Grand potential of free fermions on the trilayer square lattice at T = 1/2

The infinite trilayer square lattice has sites A, B and C in each cell (r₁,r₂). The bonds are A–A(1,0), A–A(0,1), A–B, B–B(1,0), B–B(0,1), B–C, C–C(1,0), C–C(0,1) and their translates, where a bare letter means cell 0. Spinless fermions hop with the one-particle matrix h, whose elements are −1 on every bond, with site energies 1 on A, C and −1 on B measured from the chemical potential. With Boltzmann's constant 1, bound W = 1/6 − T ln 2 − Ω, where Ω is the grand potential per site.

Bounds are rounded outwards (lower ones down, upper ones up), and the gaps between them come from the printed numbers.

Over h's eigenvalues ε, Ω = ⟨ε⟩/2 − T⟨ln 2cosh(ε/2T)⟩. So W is the mean of g(x) = (1/2) ln cosh(√x) over the spectrum of x = h². As a sum of T ln(1 + x/ν²) over Matsubara frequencies ν, g has derivatives of alternating sign. The absolute entries of h map the site weights (2, 3, 2) to (13, 19, 13), at most 13/2 times as much, so x ≤ 169/4.

Summing the squares in a row of hᵏ gives the diagonal of h²ᵏ.
At A and C, h²: 6×1² = 6; h⁴: 6² + 12×2² + 5×1² = 89; h⁶: 5×15² + 14² + 8×6² + 20×3² + 5×1² = 1794; h⁸: 89² + 8×48² + 4×44² + 5×28² + 20×12² + 8×6² + 20×4² + 4×1² = 41509.
At B, h²: 7×1² = 7; h⁴: 7² + 16×2² + 4×1² = 117; h⁶: 4×18² + 3×15² + 12×6² + 20×3² + 4×1² = 2587; h⁸: 117² + 4×60² + 12×48² + 4×34² + 24×12² + 4×6² + 20×4² + 4×1² = 64285.

For k = 0, 1, …, the moments mₖ = ⟨xᵏ⟩ begin 1, 19/3, 295/3, 6175/3, 49101, 3775639/3, 101347363/3, 2810162843/3. The means of (169/4 − x)xᵏ begin 431/12, 677/4, 8385/4, 454363/12, 9791651/12, 77564513/4.

A Gauss, Radau or Lobatto rule replaces the spectrum by a few weighted nodes with the same moments up to order K, fixing none, one or both ends of x's range as nodes. The others are the roots of a polynomial that is orthogonal under the weight which vanishes at those ends. The rule integrates a Hermite interpolant of g, whose remainder has one sign, so rules with a node at 0 give lower bounds and the others upper bounds.
K = 1: Lobatto gives (431/507) g(0) + (76/507) g(169/4), so W ≥ 0.435.
   Gauss gives g(19/3), so W ≤ 0.915.
K = 2: Radau gives (524/885) g(0) + (361/885) g(295/19), so W ≥ 0.662.
   Radau gives 0.9568 g(2031/431) + 0.04318 g(169/4) ≈ 0.7131 + 0.1254, so W ≤ 0.839.
K = 3: Lobatto gives 0.52666 g(0) + 0.45757 g(8385/677) + 0.015765 g(169/4) ≈ 0 + 0.6468 + 0.0458, so W ≥ 0.692.
   Gauss, from the roots of 131x² − 3230x + 7575, gives 0.80890 g(2.6246) + 0.1911 g(22.03) ≈ 0.3904 + 0.3823, so W ≤ 0.773.
K = 4: Radau, from the roots of 7575x² − 244283x + 1330940, gives 0.3972 g(0) + 0.4858 g(6.943) + 0.11699 g(25.305) ≈ 0 + 0.4729 + 0.2537, so W ≥ 0.726.
   Radau, from the roots of 1679211x² − 36185162x + 72509307, gives 0.7674 g(2.236) + 0.2271 g(19.31) + 0.005489 g(169/4) ≈ 0.327 + 0.420 + 0.016, so W ≤ 0.763.
K = 5: Lobatto, from the roots of x² − 29.160x + 137.44, gives 0.3612 g(0) + 0.4936 g(5.912) + 0.1431 g(23.25) + 0.002106 g(169/4) ≈ 0 + 0.431 + 0.295 + 0.006, so W ≥ 0.732.
   Gauss, from the roots of 396517x³ − 16398911x² + 158723008x − 208850294, gives 0.6621 g(1.557) + 0.26251 g(12.305) + 0.075371 g(27.496) ≈ 0.210 + 0.370 + 0.171, so W ≤ 0.751.

Gaps are relative to the last row's midpoint, W ≈ 0.743, and some odd K are skipped.
K | W ≥ | W ≤ | gap/W
6 | 0.7393 | 0.7486 | 1.3%
7 | 0.7406 | 0.7454 | 0.65%
8 | 0.7422 | 0.7448 | 0.35%
10 | 0.74303 | 0.74373 | 0.094%
12 | 0.74324 | 0.74345 | 0.028%
14 | 0.743310 | 0.743370 | 0.0081%
16 | 0.743328 | 0.743346 | 0.0024%
18 | 0.7433332 | 0.7433387 | 0.00074%
20 | 0.7433348 | 0.7433366 | 0.00024%
These rules and 20 exact moments took 0.2 s. The high-temperature series begins 19/12 − 295/72 + 1235/54 − 278239/1680 ≈ −145.3, with growing terms. At K = 8, knowing only x ≤ 169/2 gives W ≤ 0.7451, and having no ceiling W ≤ 0.7454, which multiply the gap by 1.1 and 1.2.

The derivatives of ½√x tanh(√x/2T) and of √x alternate too. At K = 20, the first gives the energy −0.813859 ≤ ⟨H − μN⟩ ≤ −0.813839 per site, hence for the entropy s = (⟨H − μN⟩ − Ω)/T, 0.218765 ≤ s ≤ 0.218810. The second gives −0.874 ≤ Ω ≤ −0.862 at T = 0.